Model of an ion on sidebands of two modes with a Kerr term: sixth level of a sector

A doublet (σz = ±1, σ₊ = σ₋† = |↑⟩⟨↓|) couples to untruncated oscillators a and b. In units of a's quantum,
H = a†a + b†b + σz + 0.25a†²a² + 0.2(a²σ₊ + a†²σ₋) + 0.2(b†σ₊ + bσ₋).
Enclose the sixth-lowest eigenvalue E among the states that H connects to |0,0,↓⟩ (no quanta in a, none in b).

Bounds are rounded outwards (lower ones down, upper ones up). Gaps and percentage errors come from the printed numbers.

a²σ₊ annihilates |0,0,↓⟩, and b†σ₊ and a†²σ₋ alternately generate |0,0,↓⟩, |0,1,↑⟩, |2,1,↓⟩, |2,2,↑⟩, |4,2,↓⟩, …. In this chain d(n) = ⟨n|H|n⟩ and β(n) = ⟨n−1|H|n⟩², counting sites from 0.
|2j,j,↓⟩: d(2j) = 2j + j − 1 + 0.25(2j)(2j−1) = j² + 2.5j − 1, β(2j) = 0.04(2j)(2j−1).
|2j,j+1,↑⟩: d(2j+1) = 2j + (j+1) + 1 + 0.25(2j)(2j−1) = j² + 2.5j + 2, β(2j+1) = 0.04(j+1).
Thus d = −1, 2, 2.5, 5.5, 8, 11, 15.5, 18.5, … and β = 0, 0.04, 0.08, 0.08, 0.48, 0.12, 1.2, 0.16, ….

For any weight q > 0, a link can lower the energy by at most qψ(n)² + (β/q)ψ(n−1)², by a completed square. So H ≥ diag R, with R(n) = d(n) − q(n) − β(n+1)/q(n+1) and q(0) = 0. For the tail, q(2j) = 0.64(2j) and q(2j+1) = 0.64(j+1) give
R(2j) = j² + 2.5j − 1 − 0.64(2j) − 0.0625 = j² + 1.22j − 1.0625,
R(2j+1) = j² + 2.5j + 2 − 0.64(j+1) − 0.0625(2j+1) = j² + 1.735j + 1.2975.
Beyond site 8, R(n) ≥ R(9) = 24.2375 ≥ x = 10.788, so there the pivots of H − x, eliminated inwards by p(n) = d(n) − x − β(n+1)/p(n+1), are at least q(n). From q(9) = 3.2, rounding down:
p(8): 14.212 − 0.2/3.2 → 14.149
p(7): 7.712 − 2.24/14.149 → 7.553
p(6): 4.712 − 0.16/7.553 → 4.69
p(5): 0.212 − 1.2/4.69 → −0.044
p(4): −2.788 + 0.12/0.044 → −0.061
p(3): −5.288 + 0.48/0.061 → 2.58
p(2): −8.288 − 0.08/2.58 → −8.32
p(1): −8.788 + 0.08/8.32 → −8.779
p(0): −11.788 + 0.04/8.779 → −11.784
With five negative pivots, Sylvester's law of inertia allows at most five levels below x, so E ≥ 10.788.

Cutting the chain after site 8 can only raise each level (Ritz). At x = 10.79, rounding up:
p(8): 14.21 → 14.21
p(7): 7.71 − 2.24/14.21 → 7.553
p(6): 4.71 − 0.16/7.553 → 4.689
p(5): 0.21 − 1.2/4.689 → −0.045
p(4): −2.79 + 0.12/0.045 → −0.123
p(3): −5.29 + 0.48/0.123 → −1.387
p(2): −8.29 + 0.08/1.387 → −8.232
p(1): −8.79 + 0.08/8.232 → −8.78
p(0): −11.79 + 0.04/8.78 → −11.785
Six are negative, so E < 10.79.

Likewise, with more digits and enough sites to converge, for levels 1 to 7:
level | uncoupled | lower | upper
1 | −1 | −1.0134 | −1.0133
2 | 2 | 1.8799 | 1.8800
3 | 2.5 | 2.6059 | 2.6060
4 | 5.5 | 5.3459 | 5.3460
5 | 8 | 8.1384 | 8.1385
6 | 11 | 10.7886 | 10.7887
7 | 15.5 | 15.6941 | 15.6942
Levels 2 and 3 stay at least 0.725 apart.

Levels 5 to 7 have the mean spacing D ≈ 3.78. Each row is a separate certificate, whose pivots keep more digits than the worked ones.
last site kept | lower (pivots) | upper (chain cut there) | gap/D | time
5 | 10.73 | 11.05 | 0.085 | 6 ms
6 | 10.7865 | 10.7898 | 8.7e-4 | 4 ms
7 | 10.788587 | 10.788652 | 1.7e-5 | 3 ms
8 | 10.788628992 | 10.788629093 | 2.7e-8 | 3 ms

The uncertified eigenvector's largest weights are 93.3% on |4,3,↑⟩ and 5.1% on |6,3,↓⟩, with ⟨a†a⟩ ≈ 4.10, ⟨b†b⟩ ≈ 2.98 and ⟨σz⟩ ≈ 0.867. Second-order perturbation theory about site 5 gives 11 + 0.12/3 − 1.2/4.5 ≈ 10.77333, which is too low by 0.40% of D.